Classical spins with Kitaev and Dzyaloshinskii–Moriya terms on the lattice of corner-sharing octahedra, with J₁, K₁ and D₁

The infinite lattice of corner-sharing octahedra consists of the integer points (x, y, z) with exactly one odd coordinate, with metric R² = x² + y² + z². Each site has a classical unit vector S in three dimensions, and each pair of class 1 has the energy J₁ S·S′ + K₁ S_γS′_γ + D₁ n·(S×S′). For the separation (x, y, z) from S to S′, n is the shortest integer vector along it, and γ is the axis on which n vanishes.

class | R² | example | pairs per site
1 | 2 | (1,0,0) to (0,1,0) | 4

Bound the ground-state energy per site, E₀, for (J₁, K₁, D₁) = (1, −1, 2), (−1, −4, −6), (−4, −5, −2) and (−1, 2, 1).

Decimal bounds, including those on singular values, are rounded outwards (lower ones down, upper ones up). Gaps come from the printed bounds.

The Luttinger–Tisza method relaxes |S| = 1 on every site to ⟨|S|²⟩ = 1 on average. The energy is then a quadratic form in Fourier modes, so E₀ ≥ min λ(k), where λ is the lowest eigenvalue of Λ = ½ Σ M e^(ik·r), summed over the separations r from one sublattice to another, with M the matrix of a bond S·MS′. Here k·r = ux + vy + wz, and the sublattices are those of (0,0,1), (0,1,0) and (1,0,0). The nonzero upper entries are
Λ(1x,2x) = 2J₁ cos v cos w + 2K₁ cos v cos w
Λ(1x,2y) = 2D₁ i cos v sin w
Λ(1x,2z) = −2D₁ i sin v cos w
Λ(1x,3x) = Λ(1z,3z) = 2J₁ cos u cos w
Λ(1x,3y) = 2D₁ i cos u sin w
Λ(1y,2x) = −2D₁ i cos v sin w
Λ(1y,2y) = Λ(1z,2z) = 2J₁ cos v cos w
Λ(1y,3x) = −2D₁ i cos u sin w
Λ(1y,3y) = 2J₁ cos u cos w + 2K₁ cos u cos w
Λ(1y,3z) = 2D₁ i sin u cos w
Λ(1z,2x) = 2D₁ i sin v cos w
Λ(1z,3y) = −2D₁ i sin u cos w
Λ(2x,3x) = Λ(2y,3y) = 2J₁ cos u cos v
Λ(2x,3z) = −2D₁ i cos u sin v
Λ(2y,3z) = 2D₁ i sin u cos v
Λ(2z,3x) = 2D₁ i cos u sin v
Λ(2z,3y) = −2D₁ i sin u cos v
Λ(2z,3z) = 2J₁ cos u cos v + 2K₁ cos u cos v

Symmetric points of the zone, with some exact eigenvalues, are:
k₁ = (0°, 0°, 0°): −2J₁ − 2K₁ (×3), and six more
k₂ = (90°, 0°, 0°): −2J₁ − 2K₁, −2J₁ (×2), 0, 2J₁ + 2K₁, and four more
k₃ = (90°, 90°, 0°): −2D₁ (×2), 0 (×3), 2D₁ (×2), and two more
k₄ = (90°, 90°, 90°): 0 (×9)

For (1, −1, 2), the largest singular value of M is at most 3.3723 in class 1, so term by term E₀ ≥ −4·3.3723 ≥ −13.49.
In floating point, λ = −2.8284, −4.7446, −5.6569, 0 at the symmetric points. The least found is −5.6569, at k₃. A grid of N steps along each reciprocal period misses at most B(2π/N)²/8, where B sums bounds on Λ's second derivatives in those phases. With B = 21/2, the grids N = 8, 64, 8192 (refined only where needed, in interval arithmetic) each have the least λ = −5.65685, and so prove E₀ ≥ −6.47, −5.670, −5.6569, in 3 s.
Noncoplanar spins, optimized in the 12-site cell with periods (2,2,2), (2,−2,2), (−2,2,2) (directions not listed), have energies per site, coupling by coupling, of (0, 0, −5.65685) and E ≤ −5.6568. So −5.6569 ≤ E₀ ≤ −5.6568. Relative to the size of the upper bound, the gaps were 138% (terms) and 0.0018% (Luttinger–Tisza, all from the grid and rounding).

For (−1, −4, −6), the largest singular value of M is 11 in class 1, so term by term E₀ ≥ −4·11 = −44.
Here λ = −10.7446, −18, −16.9706, 0 at the symmetric points. The least found is −20.6967, at k = (46.6°, 46.6°, 0°). With B = 36, the grids N = 8, 64, 8192 have the least λ = −20.6858, −20.6946, −20.69669, and so prove E₀ ≥ −23.5, −20.738, −20.6967, in 20 s.
Noncoplanar spins, optimized in the 12-site cell with periods (2,0,0), (0,2,2), (0,4,−4) (directions not listed), have energies (−2.3672, −4.0026, −14.3129) and E ≤ −20.6827. So −20.6967 ≤ E₀ ≤ −20.6827. The gaps were 113% (terms) and 0.068% (Luttinger–Tisza).

For (−4, −5, −2), the largest singular value of M is at most 9.589 in class 1, so term by term E₀ ≥ −4·9.589 ≥ −38.36.
Here λ = −23.4568, −18, −5.6569, 0 at the symmetric points. The least found is −24.3751, at k = (11°, 11°, 11°). With B = 57/2, the grids N = 8, 64, 8192 have the least λ = −24.1031, −24.3746, −24.3751, and so prove E₀ ≥ −26.4, −24.409, −24.3752, in 5 s. The eigenvector there is elliptical, with axis ratio 0.81 on the first sublattice.
Noncoplanar spins with periods (2,0,0), (0,2,0), (0,0,2), pointing along [869,−1274,1274] at (1,0,0); [1274,−869,1274] at (0,1,0); [1274,−1274,869] at (0,0,1), have energies (−15.3441, −8.1127, 0) and E ≤ −23.4568. Coplanar spins at azimuth k·r + φ on the site at r (one φ for each sublattice), with k = (11.1°, 11.1°, 11.1°), φ = (0°, 0°, 0°), all at polar angle 90° (as whenever none is given), turning right-handedly about (1,1,1) and averaged over a common phase, have energies (−15.40696, −6.41957, −1.74517) and E ≤ −23.5717. So −24.3752 ≤ E₀ ≤ −23.5717. The gaps were 63% (terms) and 3.4% (Luttinger–Tisza).

For (−1, 2, 1), the largest singular value of M is at most 2.415 in class 1, so term by term E₀ ≥ −4·2.415 ≥ −9.66.
Here λ = −2, −4, −2.8284, 0 at the symmetric points. The least found is −4, at k₂. With B = 15/2, the grids N = 8, 64, 8192 each have the least λ = −4, and so prove E₀ ≥ −4.58, −4.0091, −4.0001, in 3 s.
Coplanar spins with periods (2,0,0), (0,2,0), (0,0,4), pointing along [−1,0,0] at (1,0,0), (0,1,0); [0,1,0] at (0,0,1); [1,0,0] at (1,0,2), (0,1,2); [0,−1,0] at (0,0,3), have energies (−4/3, 0, −8/3) and E = −4. So −4.0001 ≤ E₀ ≤ −4. The gaps were 142% (terms) and 0.0025% (Luttinger–Tisza, all from the grid and rounding).